Is there a gap in a weighted Motzkin chain?

Each site of an infinite chain has the states |0⟩, |u⟩, |d⟩, and H = Σhᵢ, where hᵢ acts on 2 consecutive sites as P₁ + P₂ + P₃ + P₄, with orthogonal projectors on
P₁: |0u⟩ − 4|u0⟩
P₂: 2|d0⟩ − |0d⟩
P₃: 2|00⟩ − |ud⟩
P₄: |du⟩
Bound Δ, the infimum of the positive spectrum over all finite defects and domain walls between zero-energy states.

All bounds are rounded outwards (lower ones down, upper ones up). The percentage width comes from the printed bounds, as does the percentage after “at least”, which is rounded down.

The moves conserve the count N(u) − N(d). Up to period 3, the repeating patterns on which no term acts are u and d.

Upper bounds. H maps a finite defect in such patterns only to other shapes and positions of it, and any positive level among these is at least Δ (z is the Bloch phase per step, tried at ±1). A search of hundreds of defects for low levels gave these examples:
- …uuu 0 uuu… only hops, in steps of 1. On it 17H = 17 − 4z − 4z⁻¹. At z = 1 this is 9/17.
- …ddd 0 ddd… only hops, in steps of 1. On it 5H = 5 − 2z − 2z⁻¹. At z = 1 this is 1/5.
- …uuu ddd… reaches more than 1000 shapes. Keeping 3, 10, 40, 200, 1000 of them, always adding the narrowest neighbour (widths up to 3, 4, 5, 6, 8), and minimizing ⟨H²⟩/⟨H⟩, which ignores zero modes, gives Δ ≤ 0.178, 0.1088, 0.1068, 0.1066, 0.1066.

On 3 sites, h₁+h₂ splits the strings on which it acts into connected classes:
000 0ud u0d ud0: [[136,−34,0,−34], [−34,22,−20,0], [0,−20,97,−34], [−34,0,−34,85]]/85, characteristic polynomial 2125x⁴ − 8500x³ + 10625x² − 4250x + 196, eigenvalues 0.0528, 0.679, 1.32, 1.95
00u 0u0 u00 uud udu: [[73,−20,0,0,−34], [−20,85,−20,0,0], [0,−20,148,−34,0], [0,0,−34,17,0], [−34,0,0,0,102]]/85, characteristic polynomial (x − 1)(7225x⁴ − 28900x³ + 35725x² − 13650x + 1024), eigenvalues 0.0984, 0.508, 1, 1.49, …
00d 0d0 udd d00 dud: [[5,−2,−2,0,0], [−2,5,0,−2,0], [−2,0,1,0,0], [0,−2,0,8,−2], [0,0,0,−2,6]]/5, characteristic polynomial (x − 1)(625x⁴ − 2500x³ + 3025x² − 1050x + 4), eigenvalues 0.00385, 0.591, 1, 1.41, …
0uu u0u uu0: [[1,−4,0], [−4,17,−4], [0,−4,16]]/17, eigenvalues 0, 13/17, 21/17
0du d0u du0: [[102,−34,0], [−34,73,−20], [0,−20,165]]/85, characteristic polynomial (x − 2)(85x² − 170x + 69), eigenvalues (85 − 4√85)/85, (85 + 4√85)/85, 2
0dd d0d dd0: [[1,−2,0], [−2,5,−2], [0,−2,4]]/5, eigenvalues 0, 3/5, 7/5
duu (and 1 more with this spectrum): 1

Lower bounds. Let εₘ be the least nonzero level of m consecutive terms with open ends. Terms more than 1 apart commute, so their products are ≥ 0, and ‖h‖ ≤ 1. Squaring the block and adding its translates, as Knabe did, then gives Δ ≥ (mεₘ − 1)/(m − 1), which no length below makes positive. More flexibly, a semidefinite program makes Σᵢⱼhᵢhⱼ/(m − |i − j|) − γΣhᵢ/m + Y⊗1 − 1⊗Y ≥ 0 on the block, where Y acts on the excited states of m − 1 terms, within each class of strings that they connect. Over all translates Y cancels and only distant products are missing, so H² ≥ γH and Δ ≥ γ.
m | largest matrix | εₘ ≥ | in the class of | unknowns in Y | γ | seconds
2 | 5 | 0.00385 | 00d | 4 | fails (≈ −0.87) | 0.03
3 | 12 | 0.00409 | 00dd | 54 | 0.0625 | 0.1
4 | 30 | 0.00410 | 00ddd | 371 | 0.1003 | 0.3
5 | 76 | 0.00410 | 00dddd | 2625 | 0.1055 | 8
6 | 196 | 0.00410 | 00ddddd | – | not run | 0.2

What mattered at m = 4. Each version of that inequality is limited by a worst block state (uncertified), whose products at distance 0, 1, … add up to about the best γ, in units of its energy. With Y = 0 it has 46, 52, 2, <1% of its energy on successive terms, whereas Y forces equal shares.
version | % of its energy in the leading parts of h | products by distance | γ
Y = 0 | P₂: 48, P₃: 43, P₄: 9 | 1.000, −1.354, 0.045, 0.002 | none
no products beyond distance 1 | P₁: 45, P₃: 43, P₂: 12, the rest: <1 | 1.000, −1.022 | none
full | P₃: 50, P₁: 47, P₂: 3, the rest: <1 | 1.000, −0.960, 0.060, 0.001 | 0.1003

So 0.1055 ≤ Δ ≤ 0.1066, a width of 1.0% of the upper bound. The level ε₆ ≤ 0.00411, with 45, 52, 3, <1, ≈0, ≈0% of its energy on successive terms, lies at least 96% below Δ: the ends put it inside the bulk gap.